Weighted clusters for the spin-1/2 ring-exchange model on a planar tiling (4³; 4⁴; 4⁸), J = (0.5, 1), K = 0.5

Spins 1/2 sit on an infinite planar tiling with the polygons (4³; 4⁴; 4⁸) around its vertices. Its 2D cell has six sites (A, B, C1 to C4), and C1(1,0) is C1 shifted by (1,0) cells. Each cell's twelve bonds form two symmetry classes:
class 1, J₁ = 0.5: A–C1, A–C1(1,0), A–C2, A–C2(0,1), A–C3, A–C3(1,0), A–C4, A–C4(0,1) (making a connected net)
class 2, J₂ = 1: B–C1, B–C2, B–C3(0,−1), B–C4(−1,0) (making four-arm stars)
H = Σ J Sᵢ·Sⱼ + K Σ R counts each bond once, with K = 0.5 and ħ = 1. Each cell has a term R on the rings A–C1(1,0)–A(1,0)–C3(1,0) and A–C2(0,1)–A(0,1)–C4(0,1). It is the cyclic permutation of the four spins plus its inverse. Bound the ground-state energy per site, e.

Bounds are rounded outwards (lower ones down, upper ones up). Gaps and percentages come from the printed numbers.

Let c₁, c₂ be the means of ⟨S·S⟩ over each class and r that of ⟨R⟩ over the rings. Then e = (2/3)c₁ + (2/3)c₂ + (1/6)r. One bond has S·S = −3/4, 1/4 at total spin 0, 1, with levels −0.375, 0.125 in class 1; −0.75, 0.25 in class 2. R lies between −2 and 2. Term by term, e ≥ −(4/3) × 0.375 − (2/3) × 0.75 − (1/3) × 1 > −1.3334.

Any state bounds e from above. These repeat a unit along the given cell vectors, perhaps with commuting or disjoint gates on top, so that interval arithmetic can evaluate them on the infinite lattice.
optimized unit | repeated by | e ≤
six unentangled spins | (1,0) (0,1) | −0.3333
two 12-site clusters | (2,−2) (1,1) | −0.4370
two 12-site clusters joined by four 4-site gates | (2,−2) (1,1) | −0.4538

For Anderson's cluster bound, spread one cell's total couplings, 4 for c₁, 4 for c₂ and 1 for r, over the matching terms in a cluster, to make an operator W. Averaged over its symmetry copies, ⟨W⟩ = 6e in the ground state, so e ≥ λ/6 for its lowest eigenvalue λ. The weights can be tuned, and other terms added with weights that cancel over equivalent places, since neither changes that average. These are six of 48 clusters tried with tuned weights, each the best trade-off of bound and simplicity in its size range, except IV, picked as a weaker contrast:
I, C1 with its three neighbours and three further sites: C1, B, A, A(−1,0), C3, C2, C4(−1,0)
II, C1 with its three neighbours and five further sites: C1, B, A, A(−1,0), C3, C3(0,−1), B(0,1), C2, C4(−1,0)
III, a square with six of its ten neighbours: A, C1, B, C2, C3, C4, A(−1,0), A(0,−1), C3(0,−1), C4(−1,0)
IV, a class-1 octagon with three of its 24 neighbours: A, C1, A(−1,0), C2(−1,0), A(−1,−1), C1(0,−1), A(0,−1), C4, C3(0,−1), B, C3
V, B with its four neighbours and eight further sites: B, C1, C2, C3(0,−1), C4(−1,0), A, A(−1,0), A(0,−1), A(−1,−1), C3, C4, C1(0,−1), C2(−1,0)
VI, a class-1 square with six of its 14 neighbours and six further sites: A, C1, A(−1,0), C3, B, B(0,1), C1(0,1), C3(0,−1), C2, C2(0,1), C4(−1,0), C4(−1,1), A(0,1), A(0,−1), A(−1,1), A(−1,−1)

The table has certified lower bounds on e, with the number of free weights in brackets. The gap is from a row's best bound to the best trial state's energy, relative to 0.4955, that state's depth below the infinite-temperature energy 1/24.
cluster | sites | bonds by class | equal weights | tuned weights | added pair terms | added four-site terms | gap | seconds
I | 7 | 6+3 | −0.7182 | −0.6796 (3) | none free | −0.6742 (4) | 44% | <0.1
II | 9 | 6+5 | −0.7119 | −0.6650 (5) | −0.6451 (10) | −0.6252 (39) | 35% | 0.3
III | 10 | 10+4 | −0.6361 | −0.6073 (5) | −0.6030 (11) | −0.5899 (113) | 27% | 2
IV | 11 | 12+2 | −0.7457 | −0.7110 (2) | −0.6803 (6) | −0.6358 (55) | 37% | 2
V | 13 | 16+4 | −0.5783 | −0.5775 (1) | none free | none free | 25% | 0.6
VI | 16 | 16+8 | −0.7471 | −0.6532 (5) | −0.6199 (13) | not run | 34% | 25
On V, tuned weights close 0.64% of the gap from −0.5783, added pair terms none and added four-site terms none. The 10 sites of III beat the 11 of IV by 0.0459.

Number the sites of V from 1 to 13. Each row's terms share its weight evenly.
for | terms | equal weight | mean in a ground state of that W | tuned weight
c₁ | 2–6, 2–7, 3–6, 3–8, 4–8, 4–9, 5–7, 5–9 | 2 | −0.195 | 2.2
c₁ | 6–10, 6–11, 7–10, 7–13, 8–11, 8–12, 9–12, 9–13 | 2 | −0.251 | 1.8
c₂ | 1–2, 1–3, 1–4, 1–5 | 4 | −0.344 | 4
r | 7–2–6–10, 8–3–6–11, 9–12–8–4, 9–13–7–5 | 1 | −1.198 | 1
Equal weights let c₁ be −0.251 on 6–10 but −0.195 on the equivalent 2–6. Tuning gives these two terms the weights 0.23 and 0.28, and both means become −0.224 in a mixture of the tuned W's lowest states. For total Sᶻ = 1/2, 3/2, 5/2, 7/2, 9/2, W's lowest levels are −3.4652, −3.4652, −3.4652, −2.7363, −1.0890, and no other sector goes below the least of them. With these rounded weights, interval Cholesky factorization proves W ≥ −3.4652, so e ≥ −0.5776. The table's −0.5775 comes from a separate certificate, with the weights tuned to seven decimals.

The best lower bound is the table's entry for V with tuned weights, whose certificate isn't printed. So −0.5775 ≤ e ≤ −0.4538, which is 0.1205 to 0.2442 below the unentangled state's −0.3333. Diagonalizing 18 sites with periods (1,1) (1,−2) gives an uncertified −0.4926.
uncertified mean | optimum of cluster V | best trial state | difference × coefficient in e
c₁ | −0.2240 | −0.2449 | −0.0139
c₂ | −0.3418 | −0.3511 | −0.0062
r | −1.2015 | −0.3392 | 0.1437
The last column adds up to 0.1236, which differs from cluster V's gap of 0.1237 owing to rounding.

Retuning cluster V, without added terms, at other values of K gives these bounds, beside its uncertified means:
K | e ≥ | c₁ | c₂ | r
−0.1 | −0.4968 | −0.35 | −0.36 | 0.61
0.1 | −0.4712 | −0.34 | −0.37 | 0.10
0.3 | −0.5005 | −0.24 | −0.35 | −1.09
0.7 | −0.6594 | −0.22 | −0.33 | −1.25
0.9 | −0.7435 | −0.21 | −0.33 | −1.27
1.3 | −0.9150 | −0.21 | −0.32 | −1.30
Used as a trial state at another K, the original ground state has energy e + ((1/3)r)(K − 0.5), which can't be below that row's bound. Since e ≤ −0.4538, K = 1.3 gives r ≥ (−0.9150 + 0.4538)/(4/15) ≥ −1.730 and K = 0.1 gives r ≤ (−0.4712 + 0.4538)/(−2/15) ≤ 0.131.